Two-dimensional He₂³⁺ at a bond length of 0.2 in a trap, odd in z: finding a lower bound with a short, complete proof

An electron moves in the xz plane around two fixed nuclei on the z axis: A, of charge 2, at z = −0.1, and B, of charge 2, at z = 0.1. Its distances are a from A, b from B and r from the origin. A harmonic trap of frequency 5 is centred on the origin. E is the lowest level that is odd in z. In atomic units, without the constant Coulomb energy between A and B,
  H = −∇²/2 + V, with V = −2/a − 2/b + 25r²/2.
A large variational calculation gives E ≈ −1.1650 (computed). The task is to prove a lower bound without a basis set.

Use the elliptic coordinates λ = 5(a + b) and μ = 5(a − b), and let p = λ² − μ², so that λ ≥ 1, −1 ≤ μ ≤ 1 and V = (−1 + λ² + μ²)/8 − 40λ/p. The lowest state is unique and has no nodes beyond those that its symmetry forces, so it is χ times a function of λ and μ that is even in μ, where χ = z. As ∇²χ = 0, ∇²(χf) = χΔf, where Δf = ∇²f + 2∇χ·∇f/χ. Then
  |∇λ|² = 100(λ² − 1)/p, |∇μ|² = 100(1 − μ²)/p, ∇λ·∇μ = 0, Δλ = 300λ/p − 200/(λp), Δμ = 200/(μp) − 300μ/p.

The local energy of φ = χ exp(−S) is
  W = Hφ/φ = V + ΔS/2 − |∇S|²/2.
For any state ψ of this form, integration by parts gives ⟨ψ|H − W|ψ⟩ = ∫|∇ψ − ψ∇φ/φ|²/2 ≥ 0, so E ≥ inf W (Barta's inequality). Here S must be finite inside the region. It may have cusps, but no kink across a line, which would add a delta function to W. To be checked by hand, the proof must be short, so allow at most 25 terms in the numerator of W minus a constant, as one fraction in λ and μ. Limits are for ε → 0⁺. Proved bounds are rounded outwards.

A beam search adds simple terms to S one at a time, within that limit, with constants sized from the variational calculation. At each step it keeps up to three forms of S, judged by their gap to the computed E and the length of the numerator, and in all it tries about 150. The steps below retrace the start of the winning form, and show in hindsight that all but the last fall short of the final bound. Each new term is compared with others that are picked afterwards, from those that do clearly worse, or from the best few of those that are too long for the search.

Start with S = αλ, for which
  W = −100α/(λp) − 50α²(λ² − 1)/p + (−1 + λ² + μ²)/8 + 10(15α − 4)λ/p.
A search over simple configurations finds a few that bound inf W from above.
  At λ = 1, μ = 1 − ε (at B), εW tends to C₁ = 25α − 20, which must not be negative.
  At λ = 5, μ = 0 (in the midplane), W is W₁ = −48α² + 146α/5 − 5.
So inf W ≤ W₁ + 2C₁ = −48α² + 396α/5 − 45 = −1233/100 − 3(40α − 33)²/100. Whatever the coefficients, that is at most −12.

Some candidates for a term βf, with all the coefficients optimized (computed):
  f | terms in the numerator | best β | inf W
  ln(30 + λ²μ²) | 21 | −0.014 | −14.3
  ln(λ) | 8 | 0.45 | −3.1
  ln(10 + λ + μ) + ln(10 + λ − μ) | 27 | 2.3 | −7.6
Another candidate within the limit, 1/λ, does better at this step. But the winning form has f = ln(λ), for which Δf = 100(2 − 1/λ²)/p, so that S = αλ + β ln(λ).
The winning form has three more terms, λ², 1/λ and μ², which raise inf W to about −1.187 (computed). But no short proof is found beyond this step, so stop here.
This step's optimum has α ≈ 0.349 and β ≈ 0.451. To leave room to round the coefficients, aim for E ≥ −3.3. No short proof of that is found, so settle for E ≥ −4.

Round the coefficients to fractions one at a time, optimizing the rest again. Repeat with larger denominators, and keep the shortest proof found. With S = λ/3 + ln(λ)/2,
  p(V + 4) = −40λ + 31λ²/8 + λ⁴/8 − 31μ²/8 − μ⁴/8
  pΔS/2 = −25/λ² − 100/(3λ) + 50 + 50λ
  p|∇S|²/2 = 50(1/(2λ) + 1/3)²(λ² − 1)
The variables separate, as p(W + 4) = F + G with
  F = −25/(2λ²) − 50/(3λ) + 775/18 − 20λ/3 − 121λ²/72 + λ⁴/8
  G = −31μ²/8 − μ⁴/8
Numerically, F is lowest near λ = 1.00, at 5.7, and G near μ = 1.00, at −4.0. As p > 0, it is enough to prove F ≥ 5 and G ≥ −5.
Clearing the denominators of F,
  N = 72λ²(F − 5) = −900 − 1200λ + 2740λ² − 480λ³ − 121λ⁴ + 9λ⁶
Put λ = 1 + v, with v ≥ 0. Then
  N = 48 + 2410v + 709v² − 784v³ + 14v⁴ + 54v⁵ + 9v⁶
Rounding each coefficient down gives N ≥ Q, where
  Q = 40 + 2000v + 700v² − 800v³ + 10v⁴ + 50v⁵ + 9v⁶
    Its terms come closest to cancelling near v = 2.4, so try simple squares, including some that are small there, and choose among them by linear programming:
    = v(40 + 9v)(5 − v²)² + 100v²(2 − v)² + 40 + 1000v + 75v² + 10v⁵
Clearing the denominators of G,
  M = 8(5 + G) = 40 − 31μ² − μ⁴
Using the symmetry, take 0 ≤ μ ≤ 1. Then
  M = (1 − μ²)(32 + μ²) + 8
In the final forms, every term is a product of squares and of factors that are nonnegative in the allowed ranges, so W ≥ −4 everywhere, and E ≥ −4.